A lower bound from overlapping impurity models for a C₁₄H₁₄ dication with one hexagon in the Hubbard model

The neutral parent is C₁₄H₁₄, with the SMILES [CH2]C(=CC=C)C1=CC(=C)C(=C)C([CH2])=C1. Its 14 carbons, numbered in that order, have one π orbital each, and the 14 bonds are 1–2–3–4–5, 6–7–8–9, 10–11, 12–13, 2–6, 6–14, 8–10, 10–12 and 12–14. The Hamiltonian is H = −t Σ hᵢⱼ + U Σ nᵢ↑nᵢ↓, where hᵢⱼ = Σσ (c†ᵢσ cⱼσ + h.c.) hops along a bond. Here t = 1 and U = 3, so energies are in units of t.

We bound E₀, the lowest energy of this finite lattice model with 12 π electrons, by writing H as small impurity models plus free electrons.

Bounds are rounded outwards (lower ones down, upper ones up). Gaps and their percentages come from the printed numbers.

The Hückel levels are ±2.352, ±1.912, ±1.414, ±1.359, ±0.866, ±0.463 and 0 (twice), so 12 free electrons close a shell below a gap of 0.463. The best determinant found, with Sᶻ = 1, gives −9.520 and a matrix-product state of bond dimension 320 gives E₀ ≤ −11.060. The difference, 1.540, serves as the correlation energy.

Let P be the spin-summed density matrix of free electrons at a temperature τ. For τ = 0.7, the best of seven tried for single atoms, the chemical potential is −0.37 and the occupations, each rounded from its full value, are 1.89, 1.80, 1.63, 1.61, 1.34, 1.07, 0.74 (×2), 0.47, 0.29, 0.16, 0.15, 0.07 and 0.04. In P, atom i is tied to just one other orbital, its bath fᵢ ∝ Σ Pᵢⱼcⱼ over j ≠ i. Since 3n↑n↓ = 1.5(n − 1)² + 1.5(n − 1), we take from H, for each atom, the two-orbital piece 1.5(nᵢ − 1)² − vΣσ(c†ᵢσfᵢσ + h.c.) + a(nᵢ − 1) + b(Σσ f†ᵢσfᵢσ − 1), with fᵢ normalized. What remains has no interaction, and the lowest energies of all the parts add up to a lower bound, although the fᵢ overlap. A piece's lowest energy is taken over all electron numbers. Below, fᵢ is row i of 100P, rounded and without its smallest entries, for the first of the equivalent atoms; v, a and b are tuned; and the slack is the piece's mean in the symmetry-averaged trial state less its bound.

atoms | fᵢ ∝ | v | a | b | energy ≥ | slack
1 | 49c₂ + 5c₃ − 5c₄ − 5c₇ − 5c₁₄ + 4c₆ | 0.34 | 1.02 | 0.18 | −0.3239 | 0.084
2 | 49c₁ + 44c₃ + 40c₆ − 5c₅ + 4c₄ + 3c₇ − 3c₈ − 3c₁₂ + 3c₁₄ | 0.72 | 0.77 | 0.26 | −0.9035 | 0.111
3 | 48c₄ + 44c₂ + 6c₅ + 5c₁ − 4c₇ − 4c₁₄ + 3c₆ | 0.49 | 1.01 | 0.3 | −0.5368 | 0.099
4 | 53c₅ + 48c₃ − 5c₁ + 4c₂ − 4c₆ | 0.72 | 0.81 | 0.25 | −0.9097 | 0.084
5 | 53c₄ + 6c₃ − 5c₂ | 0.39 | 1.01 | 0.21 | −0.3917 | 0.074
6 | 46c₇ + 46c₁₄ + 40c₂ − 7c₁₀ + 4c₁ − 4c₄ − 4c₉ − 4c₁₃ + 3c₃ + 3c₈ + 3c₁₂ | 0.66 | 0.87 | 0.36 | −0.7977 | 0.118
7, 14 | 46c₆ + 45c₈ − 8c₁₂ − 5c₁ + 5c₉ − 4c₃ − 4c₁₁ + 4c₁₄ + 3c₂ | 0.45 | 1 | 0.27 | −0.4773 | 0.103
8, 12 | 49c₉ + 45c₇ + 41c₁₀ − 8c₁₄ + 4c₁₁ − 3c₂ + 3c₆ − 3c₁₃ | 0.83 | 0.84 | 0.3 | −1.1053 | 0.121
9, 13 | 49c₈ + 5c₇ − 5c₁₁ − 4c₆ + 4c₁₀ − 3c₁₂ | 0.31 | 1.02 | 0.16 | −0.2856 | 0.120
10 | 50c₁₁ + 41c₈ + 41c₁₂ − 7c₆ + 4c₉ + 4c₁₃ | 0.62 | 0.8 | 0.31 | −0.7260 | 0.140
11 | 50c₁₀ − 5c₉ − 5c₁₃ − 4c₇ + 4c₈ + 4c₁₂ − 4c₁₄ | 0.4 | 1.01 | 0.22 | −0.4056 | 0.103

The 14 pieces add up to at least −8.7313. H's one-body matrix less theirs has eigenvalues e = −2.119, −1.698, −1.378, −1.376, −1.180, −1.137, −1.134, −1.133, −1.127, −1.119, −1.036, −1.023, −0.752 and −0.358, and the remainder is Σ e(n − 1) over those orbitals, plus (U/2)(12 − 14) = −3. With 12 electrons Σ e(n − 1) is at least −1.206, so E₀ ≥ −3 − 1.206 − 8.7313 = −12.9373. The 14 pieces' slacks add up to 1.501, which is 80% of the 1.8773 between this and the upper bound. The pieces take so much hopping that the gap at the Fermi level shrinks from 0.463 to almost nothing in the remainder.

With P unrounded, τ sets how far the baths reach. A piece can also be a bond with its baths (orthogonalized to it and each other), any one-body terms and tuned shares of U. Each bound is found and verified in about 0.2 s for atoms and 0.9 s for bonds, and gaps are shares of the correlation energy.

τ | neighbours' share of Σ Pᵢⱼ², i ≠ j | E₀ ≥ from 14 atoms | gap | E₀ ≥ from 14 bonds | gap
0.1 | 83% | −13.250 | 142% | −11.923 | 56%
0.2 | 88% | −13.076 | 131% | −11.926 | 56%
0.3 | 91% | −12.989 | 125% | −11.878 | 53%
0.5 | 95% | −12.890 | 119% | −11.786 | 47%
0.7 | 97% | −12.879 | 118% | −11.768 | 46%
1 | 99% | −12.932 | 122% | −11.783 | 47%
2 | 99.8% | −13.082 | 131% | −11.900 | 55%

At τ = 0.7, the 19 connected triples with their baths (up to six orbitals, 44 s) give E₀ ≥ −11.443, a gap of 25%. Without baths, the bounds and gaps are −16.733 (368%) for atoms, −14.453 (220%) for bonds, −13.141 (135%) for triples and −11.884 (54%) for connected sets of four. At best, −11.443 ≤ E₀ ≤ −11.060. At other U, the best of those temperatures give:

U | best determinant | E₀ ≤ | τ | E₀ ≥ from atoms | gap | τ | E₀ ≥ from bonds | gap
0.5 | −15.414 | −15.480 | 0.1 | −15.624 | 218% | 0.1 | −15.522 | 64%
1 | −14.102 | −14.363 | 0.1 | −14.818 | 174% | 0.1 | −14.496 | 51%
2 | −11.556 | −12.500 | 0.3 | −13.760 | 133% | 0.5 | −12.949 | 48%
4 | −8.085 | −9.958 | 0.7 | −12.236 | 122% | 1 | −10.878 | 49%
8 | −5.514 | −7.531 | 2 | −10.929 | 168% | 1 | −8.975 | 72%